Three biased qubits on a triangle with YY coupling, and one mode with transverse coupling

With Pauli matrices X, Y, Z and an untruncated oscillator a, in units of a's quantum,
H = 0.1(X₁ + X₂ + X₃) + 0.5(Z₁ + Z₂) + Z₃ + Y₁Y₂ + Y₁Y₃ + Y₂Y₃ + a†a + (0.5(X₁ + X₃) − X₂)(a + a†).
Bound the ground energy E from below, by sums of squares and by constraints on the ground state's moments.

Bounds are rounded outwards (lower ones down, upper ones up). Gaps and percentages come from the printed numbers.

H is real. A Ritz state with up to 20 quanta gives E ≤ −4.68378507, which is S ≈ 2.08 below the uncoupled level at −2.605. Dropping the square A†A with A = 0.5(X₁ + X₃) − X₂ + a leaves −1.5 + 0.1(X₁ + X₂ + X₃) + 0.5(Z₁ + Z₂) + Z₃ + X₁X₂ + Y₁Y₂ + Y₁Y₃ + X₂X₃ + Y₂Y₃ − 0.5X₁X₃, so E ≥ −5.1595, a gap of 0.23 S.

Any other squares A†A may be dropped too, if what remains acts on the qubits alone. Letting A combine a, a† and qubit operators of the same symmetry gives −4.7048, closing 96% of that gap. Further terms in A, the best pair first, with the runners-up in brackets:
X₁X₃a and X₁X₃a†: −4.6854, 99.7% closed (in their place, the pair with Y₁Y₂a would reach about −4.6925 and that with Z₁Z₂a −4.6926).

Allowing every A that is linear in the oscillator is the same as minimizing ⟨H⟩ over moments of degree 2 with all ⟨A†A⟩ ≥ 0, and gives −4.68378514. An eigenstate also has ⟨[H, O]⟩ = 0.
A ground state has ⟨O†[H, O]⟩ ≥ 0 as well, since O cannot lower its energy. One case limits the fourth moment:
O = a²: ⟨X₁a†²a + X₃a†²a − 2X₂a†²a + 2a†²a²⟩ ≤ 0.

In the table O runs over the products whose commutator fits the degree, and ⟨Oᵢ†[H, Oⱼ]⟩ is a positive matrix. A row keeps the bound from a subset of its constraints if that came out higher.
constraints | moments | lower bound | gap/S | time
degree 2: squares | 199 | −4.68378514 | 3.4e-8 | 50 ms
and [H, O] | 199 | −4.68378509 | 9.6e-9 | 70 ms
and O†[H, O] | 199 | −4.68378509* | 9.6e-9 | 0.6 s
degree 4: squares alone | 491 | −4.68378514 | 3.4e-8 | 0.4 s
and O†[H, O] for O = a² | 491 | −4.68378512 | 2.4e-8 | 0.6 s
and [H, O] | 491 | −4.68378509 | 9.6e-9 | 0.6 s
and O†[H, O] | 491 | −4.68378509* | 9.6e-9 | 10 s
*Proved, but the solver was too inaccurate to tell whether these constraints give more.
Squares of degree 4 alone gain nothing, as their quartic terms cannot cancel. The solver's residuals are bounded with the ground state's ‖aᵏψ‖ ≤ 2ᵏ, which follows from taking those powers for O. Maximizing ⟨H⟩ under the last row's constraints gives E ≤ −4.51 with no trial state.

With ⟨H⟩ held below the Ritz bound, the sixth row encloses these moments of the equal mixture of ground states:
moment | first row's optimum (uncertified) | proved
⟨X₁⟩ | −0.932 | [−0.9321, −0.9320]
⟨Z₁⟩ | −0.252 | [−0.2521, −0.2520]
⟨X₂⟩ | 0.966 | [0.9662, 0.9663]
⟨Z₂⟩ | −0.144 | [−0.1439, −0.1438]
⟨X₃⟩ | −0.850 | [−0.8504, −0.8502]
⟨Z₃⟩ | −0.454 | [−0.4542, −0.4541]
⟨Y₁Y₂⟩ | −0.133 | [−0.1327, −0.1326]
⟨Y₁Y₃⟩ | −0.188 | [−0.1877, −0.1876]
⟨Y₂Y₃⟩ | −0.125 | [−0.1251, −0.1250]